Bound states of a network with six attractive vertices and one lead

The wires are BD, EG, HJ, IK of length 1; AH, GI of length 2; AB, BC, BE, CF, FH, GJ, IL of length 3. A half-infinite lead starts at I. A continuous ψ has the energy ∫ψ′² + Σαψ(vertex)², with α = −1 at A, C and D; α = −1/2 at B, H and K; α = 0 at G, I and L; α = 1 at E; α = 2 at F and J. Count the levels λ = −κ² below the continuum, and bound them.

Bounds on λ and κ are rounded outwards (lower ones down, upper ones up), and for the supersolution κ coth κℓ is rounded down and κ/sinh κℓ up. Percentages and factors come from the printed bounds, and are rounded up.

For given vertex values, named after the vertices, the least energy is approached with ψ linear on the wires and nearly constant on the leads:

−A²/6 + 3B²/2 − C²/3 + 7E²/3 + 8F²/3 + 11G²/6 + 4H²/3 + 11I²/6 + 10J²/3 + K²/2 + L²/3 − 2AB/3 − AH − 2BC/3 − 2BD − 2BE/3 − 2CF/3 − 2EG − 2FH/3 − GI − 2GJ/3 − 2HJ − 2IK − 2IL/3
= (1/2)(K − 2I)² + (1/3)(L − I)² − (1/2)(I + G)² − (1/6)(A + 2B + 3H)² − (1/3)(C + B + F)² + (7/3)(E − B/7 − 3G/7)² + 3(F + B/9 − H/9)² + (40/21)(G − 3B/40 − 7J/40)² + (151/54)(H + 56B/151 − 54J/151)² + (17621/6040)(J + 2089B/17621)² + (69745/35242)(B − 35242D/69745)² − (35242/69745)D².

With four negative squares, there are exactly four negative levels.

Cutting every wire at its midpoint lowers all levels, and forcing ψ = 0 at a vertex's neighbours raises the lowest. Either way, each attractive vertex is left at the centre of a star, whose κ solves one equation.

vertex | cut star | pinned star
A | κ[tanh(κ) + tanh(3κ/2)] = 1, κ ≤ 0.714 | κ[coth(2κ) + coth(3κ)] = 1, κ ≥ 0.323
B | κ[tanh(κ/2) + 3 tanh(3κ/2)] = 1/2, κ ≤ 0.328 | unbound: Σ1/ℓ = 2 ≥ 1/2
C | κ[2 tanh(3κ/2)] = 1, κ ≤ 0.661 | κ[2 coth(3κ)] = 1, κ ≥ 0.429
D | κ[tanh(κ/2)] = 1, κ ≤ 1.544 | unbound: Σ1/ℓ = 1 ≥ 1
H | κ[tanh(κ/2) + tanh(κ) + tanh(3κ/2)] = 1/2, κ ≤ 0.426 | unbound: Σ1/ℓ = 11/6 ≥ 1/2
K | κ[tanh(κ/2)] = 1/2, κ ≤ 1.044 | unbound: Σ1/ℓ = 1 ≥ 1/2

So −2.39 ≤ λ₁ ≤ −0.184.

For given vertex values, the least energy plus κ²∫ψ² is a quadratic form. Its matrix Q has the diagonal α + κ×(leads) + Σκ coth κℓ and the off-diagonals −κ/sinh κℓ. At κ = 0.87, (κ coth κℓ, κ/sinh κℓ) is (1.240, 0.885) for ℓ = 1; (0.925, 0.316) for ℓ = 2; (0.879, 0.129) for ℓ = 3. Rounded down and applied to (3, 14, 3, 52, 1, 1, 1, 1, 1, 1, 2, 1), Q gives

A: 0.804×3 − 0.129×14 − 0.316×1 = 0.29
B: 3.377×14 − 0.129×(3 + 3 + 1) − 0.885×52 = 0.355
C: 0.758×3 − 0.129×(14 + 1) = 0.339
D: 0.240×52 − 0.885×14 = 0.09
E: 3.119×1 − 0.129×14 − 0.885×1 = 0.428
F: 3.758×1 − 0.129×(3 + 1) = 3.242
G: 3.044×1 − 0.885×1 − 0.316×1 − 0.129×1 = 1.714
H: 2.544×1 − 0.316×3 − 0.129×1 − 0.885×1 = 0.582
I: 3.914×1 − 0.316×1 − 0.885×2 − 0.129×1 = 1.699
J: 4.119×1 − 0.129×1 − 0.885×1 = 3.105
K: 0.740×2 − 0.885×1 = 0.595
L: 0.879×1 − 0.129×1 = 0.75

Such a positive vector with no negative row (a supersolution) makes Q positive semidefinite, so λ₁ ≥ −0.7569. In general Q has one negative pivot for each level below −κ². Take the pivots from A to L.

At κ = 0.864 they are 0.794, 3.34, 0.742, 0.00063, 1.19, 3.57, 2.36, 1.39, 3.85, 3.50, 0.533, 0.868, and at 0.863 the negative one is D's −0.00028, so −0.7465 ≤ λ₁ ≤ −0.7447.
At κ = 0.443 they are 0.134, 1.62, −0.020, 0.638, 2.58, 0.421, 1.83, 0.281, 2.54, 0.207, 0.193, 0.436, and at 0.442 the negative ones are C's −0.021 and J's −0.068, so −0.19625 ≤ λ₂ ≤ −0.19536.
At κ = 0.441 they are 0.132, 1.60, −0.023, 0.485, 2.58, 0.053, 1.82, 0.194, 2.53, −1.26, 0.193, 0.435, and at 0.44 the negative ones are C's −0.025, F's −0.17 and J's −0.083, so −0.19449 ≤ λ₃ ≤ −0.19360.
At κ = 0.267 they are −0.052, 3.48, −0.222, −0.225, 2.43, 3.27, 1.57, 6.07, 2.09, 3.20, 0.057, 0.0040, and at 0.266 the negative ones are A's −0.052, C's −0.22, D's −0.23 and L's −0.0028, so −0.07129 ≤ λ₄ ≤ −0.07075.

Against those upper bounds, κ² of the deepest cut stars overstates the binding energies by at most a factor of 3.3, a factor of 5.6, a factor of 2.7 and a factor of 6.2, and the supersolution, with κ set just above the numerical ground state's, overstates the first by at most 1.7%.